Two strictly correlated electrons in a dot of 11 squares

In the continuous plane, the density ρ is constant on unit squares, listed with their lowest corners: A (0,0) 0.1, B (2,0) 0.1, C (0,1) 0.2, D (1,1) 0.3, E (2,1) 0.2, F (0,2) 0.2, G (1,2) 0.4, H (2,2) 0.2, J (0,3) 0.1, K (1,3) 0.1, L (2,3) 0.1. Pairs at distance d repel with w = 1/d. V is the least mean repulsion of any plan, a joint distribution of the 2 positions with density ρ.

Bounds on V are rounded outwards (lower ones down, upper ones up). Gaps come from the printed numbers.

With ∫rρ = (3, 4.2) and ∫r²ρ ≈ 16.33, the mean d² of a pair is at most about 2(16.33 − 26.64/2) = 6.02, which would need a fixed centre of mass. As w is falling and convex in d², V ≥ 0.407.

A plan on cell centres becomes a continuous one, with the same distances, when all particles slide together across their cells. This one gives V ≤ 0.510:
probability | cells | d² | repulsion, rounded
0.1 | AG | 5 | 0.447
0.1 | BG | 5 | 0.447
0.1 | CG | 2 | 0.707
0.1 | CH | 5 | 0.447
0.1 | DJ | 5 | 0.447
0.1 | DK | 4 | 0.500
0.1 | DL | 5 | 0.447
0.1 | EF | 5 | 0.447
0.1 | EG | 2 | 0.707
0.1 | FH | 4 | 0.500

For a lower bound, take any plan and round each coordinate up or down at random, independently and without bias, to a mesh of spacing h. That adds a variance of h²/6 on average, so if w″ ≤ κ the repulsion rises by at most κh²/6 for each pair and axis, or κh²/3 in all. Lowering 1/d to (3c² − d²)/(2c³) for d < c makes κ = 2/c³. Whatever the plan, each cell's weight goes equally to its corners, giving node occupations m. So for any potential u on the nodes, the rounded plan costs at least the mesh bound, Σmu + min(repulsion − Σu), minimized over all their configurations. For h = 1 and c = 2.4, with an optimal u rounded:
y = 0, x = 0, 1, 2, 3: m = 0.025, 0.025, 0.025, 0.025; u = 0, 0.039, 0.056, 0.017
y = 1, x = 0, 1, 2, 3: m = 0.075, 0.15, 0.15, 0.075; u = 0.076, 0.167, 0.184, 0.093
y = 2, x = 0, 1, 2, 3: m = 0.1, 0.275, 0.275, 0.1; u = 0.129, 0.257, 0.275, 0.147
y = 3, x = 0, 1, 2, 3: m = 0.075, 0.2, 0.2, 0.075; u = 0.112, 0.203, 0.22, 0.129
y = 4, x = 0, 1, 2, 3: m = 0.025, 0.05, 0.05, 0.025; u = 0.022, 0.075, 0.092, 0.039
Rounded down, Σmu is 0.3545 and the minimum is 0.0565, with particles at (2, 2) and (0, 4).

Finer meshes, with upper bounds from sliding plans across cells of side h (the best of which stands for V in gap/V), give
h | nodes | c | mesh bound | κh²/3, rounded up | V ≥ | V ≤ | gap/V | time
1 | 20 | 2.4 | 0.411 | 0.049 | 0.362 | 0.510 | 33% | 0.02 s
1/2 | 61 | 2.2 | 0.436 | 0.016 | 0.420 | 0.467 | 10% | 0.03 s
1/3 | 124 | 2.1 | 0.4438 | 0.0080 | 0.4358 | 0.4614 | 5.6% | 0.06 s
1/4 | 209 | 2.1 | 0.4451 | 0.0045 | 0.4406 | 0.4577 | 3.8% | 0.1 s
1/6 | 445 | 2 | 0.4494 | 0.0024 | 0.4470 | 0.4557 | 1.9% | 0.4 s
1/8 | 769 | 2 | 0.4497 | 0.0014 | 0.4483 | 0.4550 | 1.5% | 1 s

Averages over the finest plan (uncertified):
one electron in | its partner's position | distance
A, around (0.5, 0.5) | (1.7, 2.5) | 2.3
B, around (2.5, 0.5) | (1.3, 2.5) | 2.3
C, around (0.5, 1.5) | (2.3, 2.6) | 2.2
D, around (1.5, 1.5) | (1.5, 3.4) | 2.2
E, around (2.5, 1.5) | (0.7, 2.6) | 2.2
F, around (0.5, 2.5) | (2.5, 1.8) | 2.2
G, around (1.5, 2.5) | (1.5, 1.1) | 2.2
H, around (2.5, 2.5) | (0.5, 1.8) | 2.2
J, around (0.5, 3.5) | (1.8, 1.7) | 2.2
K, around (1.5, 3.5) | (1.5, 1.4) | 2.2
L, around (2.5, 3.5) | (1.2, 1.7) | 2.2